Error bounds on the dipole moment μ_z of 2-aminooxazole

2-Aminooxazole, C₃H₄N₂O, has the SMILES Nc1ncco1, whose order numbers its heavy atoms. It is held planar, with these (y, z) in Å: N1 (0.01, 1.96), C2 (0.09, 0.60), N3 (1.17, −0.13), C4 (0.66, −1.43), C5 (−0.69, −1.41), O6 (−1.08, −0.08), H on N1 (0.86, 2.50), H on N1 (−0.88, 2.42). The other hydrogens lie on the outer bisectors, with C–H = 1.09 Å. Ĥ is the Coulomb Hamiltonian of 8 π electrons (36 more are frozen) in 6 orbitals: π₁² π₂² π₃² π₄² of Hartree–Fock (RHF) in cc-pVDZ, and the 2 virtual π combinations closest to the STO-3G space. Its rounded integrals define a finite-basis problem, not the continuum one. Energies are in mEh, with totals counted from E(RHF) = −299.695 Eh. The Fock levels are π₁ −660 (50% on O6), π₂ −492 (55% on N1), π₃ −430 (36% on N3), π₄ −302 (37% on C5), π₅ 269 (36% on C2) and π₆ 345 (33% on C4). Percentages are uncertified weights of orbitals on atoms and, below, of vectors in excitations i → a of the RHF determinant (only the largest are listed).

ψ is the lowest of 105 ¹A′ states (in Cs), and A is the dipole moment μ_z, Σqz over all charges q, about the centre of nuclear charge (in D). Operators are projected on these states. Enclose ⟨A⟩ in ψ from the means E, a and standard deviations σ, Δ of Ĥ, A in trial states φ: Ritz vectors in the Hartree–Fock determinant's Krylov spaces. A sharp floor under the second level may be used. Bounds are rounded outwards. Widths are taken from the printed bounds; other table entries, intermediate steps and diagnostics use unrounded values.

As an exception, ratios quoted in the text come from the printed numbers. Bounds on sin θ and the margin after ± are rounded up, and the worst-case cos θ down.

The one-electron matrix of A has the rounded eigenvalues −9.56, −2.94, 0.28, 0.5, 6.71, 6.93, and the frozen electrons add 5.31. Filling the unrounded ones from either end with 4 pairs gives A₋ = −18.2 ≤ A ≤ A₊ = 34.2. Shell by shell, RHF gives 5.311 (frozen electrons) − 2×0.116 (π₁) − 2×5.274 (π₂) + 2×1.188 (π₃) + 2×2.167 (π₄) ≈ 1.24. The determinant's Δ² = 2×2.44² (π₄ → π₅) + 2×1.53² (π₃ → π₅) + 2×1.16² (π₂ → π₆) + 2×1.10² (π₄ → π₆) + 2×0.718² (π₃ → π₆) + … ≈ 4.80², and its σ² = 204² is 20% π₃ π₄ → π₅ π₆, 13% π₄² → π₆² and 10% π₄² → π₅². The second ¹A′ level (54% π₄ → π₅), rounded down, is β = 302. A verified Cholesky factorization of Ĥ − β plus a rank-one term proves that only ψ lies below it (this step needs the whole matrix, and is not timed below).

Write ψ = φ cos θ + χ sin θ, with χ ⊥ φ. Any admixture of levels above β adds to the spread of φ's energy, so (Temple, Eckart) tan θ ≤ σ/(β − E), which for Krylov 2 is 75.24/(302 + 41.5): at worst, sin θ = 0.2140 and cos θ = 0.9768. If B ⪰ 0 has mean b in φ, Cauchy–Schwarz gives ⟨B⟩ ≥ ⟨ψ|B|φ⟩²/b ≥ (b cos θ − Δ sin θ)²/b for a positive bracket (Weinhold). Here a = 1.21 and Δ = 4.555. For B = A + 18.2 the bracket is 19.41×0.9768 − 4.555×0.2140 = 17.98, so ⟨A⟩ ≥ −18.2 + 17.98²/19.41 ≈ −1.6. For B = 34.2 − A the bracket is 32.99×0.9768 − 4.555×0.2140 = 31.25, so ⟨A⟩ ≤ 34.2 − 31.25²/32.99 ≈ 4.6. Without Δ, the bound a ± (A₊ − A₋) sin θ = 1.21 ± 11.3 is 3.6 times as wide.

The same steps for each trial state, with the milliseconds taken to find it, give:
φ | dimension | ms | E | σ | a | Δ | sin θ ≤ | lower | upper
RHF | 1 | <0.1 | 0.0 | 204 | 1.24 | 4.80 | 0.561 | −9.0 | 15.9
Krylov 2 | 2 | 0.2 | −41.5 | 75.2 | 1.21 | 4.55 | 0.214 | −1.6 | 4.6
Krylov 4 | 4 | 0.3 | −46.3 | 15.7 | 1.12 | 4.50 | 0.0451 | 0.67 | 1.59
Krylov 6 | 6 | 0.4 | −46.6 | 5.38 | 1.04 | 4.47 | 0.0155 | 0.90 | 1.19
Krylov 8 | 8 | 0.5 | −46.6 | 1.48 | 1.009 | 4.46 | 0.00426 | 0.970 | 1.048
Krylov 12 | 12 | 0.7 | −46.6 | 0.0597 | 0.9996 | 4.46 | 0.000172 | 0.9980 | 1.0012

The RHF value, 1.23997, is first excluded by Krylov 6, and Krylov 12 proves that correlation in this space lowers ⟨A⟩ by 0.2387 to 0.2420 D. ⟨A⟩ is positive, as Krylov 4 is the first to prove. The width at Krylov 12 is 1.3% of 0.240, the distance from RHF's 1.240 to the uncertified true 1.000.

Diagonalization (uncertified) gives E₀ = −46.60 and ⟨A⟩ = 0.99952, and locates the slack. For some of the trial states, the table compares the bound on sin θ that an exact E₀ would allow with the true value, and then shows what the error χ is made of and how much it changes ⟨A⟩:
φ | E − E₀ | Eckart's √((E − E₀)/(β − E₀)) | true sin θ | χ | unsigned cosine of χ and (A − a)φ | linear term, sin 2θ ⟨χ, Aφ⟩ | ⟨A⟩ − a
Krylov 2 | 5.1 | 0.13 | 0.080 | 64% doubles | 0.29 | −0.21 | −0.21
Krylov 4 | 0.27 | 0.028 | 0.022 | 73% singles | 0.58 | −0.12 | −0.12
Krylov 6 | 0.026 | 0.0087 | 0.0069 | 74% singles | 0.70 | −0.043 | −0.043
Krylov 8 | 0.0020 | 0.0025 | 0.0018 | 49% singles | 0.61 | −0.0096 | −0.0096

At Krylov 4, the bound on sin θ is 2.0 times the truth: it allows for an error only 349 above E₀, while the root-mean-square excitation is 704.

With Krylov 12's sin θ ≤ 0.000172, other observables are bounded too:
observable | range | RHF | a | Δ | lower | upper
number of promoted electrons, the total occupation of the orbitals that RHF leaves empty | [0, 4] | 0 | 0.10995 | 0.460 | 0.10979 | 0.11011
quadrupole moment Θ_xx, ½Σq(3x² − r²) over all charges q, about the centre of nuclear charge (in ea₀²) | [−15.6, 2.7] | −5.7666 | −5.7639 | 2.68 | −5.7648 | −5.7629

Varying N1–C2 (moving its two sides rigidly), with new orbitals, Krylov 12 gives:
N1–C2 | β − E | σ | sin θ ≤ | range | a | Δ | lower | upper
1.20 Å | 354 | 0.0528 | 0.000150 | [−18, 32.8] | 2.0523 | 4.55 | 2.0509 | 2.0537
1.36 Å | 349 | 0.0597 | 0.000172 | [−18.2, 34.2] | 0.9996 | 4.46 | 0.9980 | 1.0012
1.50 Å | 341 | 0.0608 | 0.000179 | [−18.3, 35.4] | 0.2843 | 4.31 | 0.2827 | 0.2859
1.60 Å | 337 | 0.0595 | 0.000177 | [−18.4, 36.3] | −0.1251 | 4.18 | −0.1266 | −0.1236

So ⟨A⟩ falls at each step from 1.20 Å to 1.60 Å, and it has opposite signs at 1.50 Å and 1.60 Å.